A copper complex with 11 nuclei, in a field

An electron spin 1/2 has H = 200 Sᶻ + Σ A S·I (model values, MHz) with 1 × ⁶³Cu (I = 3/2, A = 40), 2 × ³⁵Cl (I = 3/2, A = 12), 4 × ³⁵Cl (I = 3/2, A = 2) and 4 × ¹H (I = 1/2, A = −4). Bound the lowest energy E at M = Sᶻ + Σ Iᶻ = −8, 0 and 7.

Bounds are rounded outwards (lower ones down, upper ones up), and the pieces' minima and the coefficients in Hψ/ψ are rounded down. Gains and percentages come from the printed bounds.

A star of bonds has no sign problem, so by Perron–Frobenius each group's total spin K is maximal in the lowest state, K = (3/2, 3, 6, 2). Give each a piece A S·K + βSᶻ − μm, with m = Sᶻ + Kᶻ. These sum to H − μM if Σβ = 200 + 3μ, and then E ≥ μM + the sum of their minima. Their lower Breit–Rabi levels are −A/4 − μm − ½√(A²(K+½)² + 2Aβm + β²), or AK/2 ± β/2 − μm in the stretched states m = ±(K+½). With μ = 0, β = (145, 48, 7, 0) gives E ≥ −108.774 − 44.678 − 10.144 − 4.000 = −167.596 at every M.

Barta's bound is E ≥ min Hψ/ψ for any ψ > 0, with the off-diagonal elements made negative. View a group as 2K qubits with n up, and take ψ = Π zⁿ. To the diagonal energy, flip-flops add −Σ|A|z(2K − n)/2 with the electron up, and −Σ|A|n/(2z) with it down.

M = −8. The basis state Sᶻ = −1/2, Kᶻ = (3/2, −1, −6, −2) gives E ≤ −(200 + 40×3/2 − 12×1 − 2×6 + 4×2)/2 = −122. With μ = −6.2 the minima are:
  A = 40, β = 94, at m = 1: −10 + 6.2 − ½√(80² + 7520 + 94²) ≥ −79.226
  A = 12, β = 91.5, at m = −3/2: −3 − 9.3 − ½√(42² − 3294 + 91.5²) ≥ −53.659
  A = 2, β = 8.1, at m = −11/2: −0.5 − 34.1 − ½√(13² − 178.2 + 8.1²) ≥ −38.356
  A = −4, β = −12.2, at m = −5/2 (stretched): −4 + 6.1 − 15.5 ≥ −13.400
So E ≥ −79.226 − 53.659 − 38.356 − 13.400 + 49.6 = −135.041. With z = (2.4, 1.4, 0.11, 1), Hψ/ψ is at least:
  electron up, Σn = 4: −153.72 + 68n₁ + 14.4n₂ + 1.11n₃, least at (0, 0, 0, 4): −153.72
  electron down, Σn = 5: −50 − 28.334n₁ − 10.286n₂ − 10.091n₃, least at (3, 2, 0, 0): −155.574
So E ≥ −155.574 by Barta. Diagonalizing 85 states certifies [−129.564, −129.563], with ⟨Kᶻ⟩ ≈ (1.40, −0.94, −5.99, −2.00).

M = 0. The basis state Sᶻ = −1/2, Kᶻ = (3/2, 3, −2, −2) gives E ≤ −(200 + 40×3/2 + 12×3 − 2×2 + 4×2)/2 = −150. With μ = −1.05 the minima are:
  A = 40, β = 126.05, at m = 1: −10 + 1.05 − ½√(80² + 10084 + 126.05²) ≥ −98.912
  A = 12, β = 40.7, at m = 5/2: −3 + 2.625 − ½√(42² + 2442 + 40.7²) ≥ −38.659
  A = 2, β = 33.9, at m = −5/2: −0.5 − 2.625 − ½√(13² − 339 + 33.9²) ≥ −18.772
  A = −4, β = −3.8, at m = −5/2 (stretched): −4 + 1.9 − 2.625 ≥ −4.725
So E ≥ −98.912 − 38.659 − 18.772 − 4.725 = −161.068. With z = (2.4, 2.4, 2.4, 1), Hψ/ψ is at least:
  electron up, Σn = 12: −217.2 + 68n₁ + 20.4n₂ + 3.4n₃, least at (0, 0, 8, 4): −190
  electron down, Σn = 13: −50 − 28.334n₁ − 8.5n₂ − 1.417n₃, least at (3, 6, 4, 0): −191.67
So E ≥ −191.67 by Barta. Diagonalizing 278 states certifies [−155.1450, −155.1449], with ⟨Kᶻ⟩ ≈ (1.48, 2.99, −1.99, −2.00).

M = 7. The basis state Sᶻ = −1/2, Kᶻ = (3/2, 3, 5, −2) gives E ≤ −(200 + 40×3/2 + 12×3 + 2×5 + 4×2)/2 = −157. With μ = −0.6 the minima are:
  A = 40, β = 139, at m = 1: −10 + 0.6 − ½√(80² + 11120 + 139²) ≥ −105.371
  A = 12, β = 46, at m = 5/2: −3 + 1.5 − ½√(42² + 2760 + 46²) ≥ −42.244
  A = 2, β = 15.2, at m = 7/2: −0.5 + 2.1 − ½√(13² + 212.8 + 15.2²) ≥ −10.778
  A = −4, β = −2, at m = −5/2 (stretched): −4 + 1 − 1.5 ≥ −4.500
So E ≥ −105.371 − 42.244 − 10.778 − 4.500 − 4.2 = −167.093. With z = (3, 4.3, 31, 1), Hψ/ψ is at least:
  electron up, Σn = 19: −664.8 + 80n₁ + 31.8n₂ + 32n₃, least at (0, 6, 9, 4): −186
  electron down, Σn = 20: −50 − 26.667n₁ − 7.396n₂ − 1.033n₃, least at (3, 6, 11, 0): −185.74
So E ≥ −186 by Barta. Diagonalizing 121 states certifies [−161.8149, −161.8148], with ⟨Kᶻ⟩ ≈ (1.49, 2.99, 5.00, −2.00).

Each bound's distance from the upper end of E's enclosure, relative to that end's gain below the basis state. The last two bounds optimize a log ψ that is quadratic in the n's:
M | gain | pieces | Barta | quadratic, lower | quadratic, upper
−8 | 7.563 | 72% | 344% | −131.33 (23%) | −129.539 (0.32%)
0 | 5.1449 | 115% | 710% | −156.30 (22%) | −155.1433 (0.031%)
7 | 4.8148 | 110% | 502% | −162.34 (11%) | −161.8145 (<0.01%)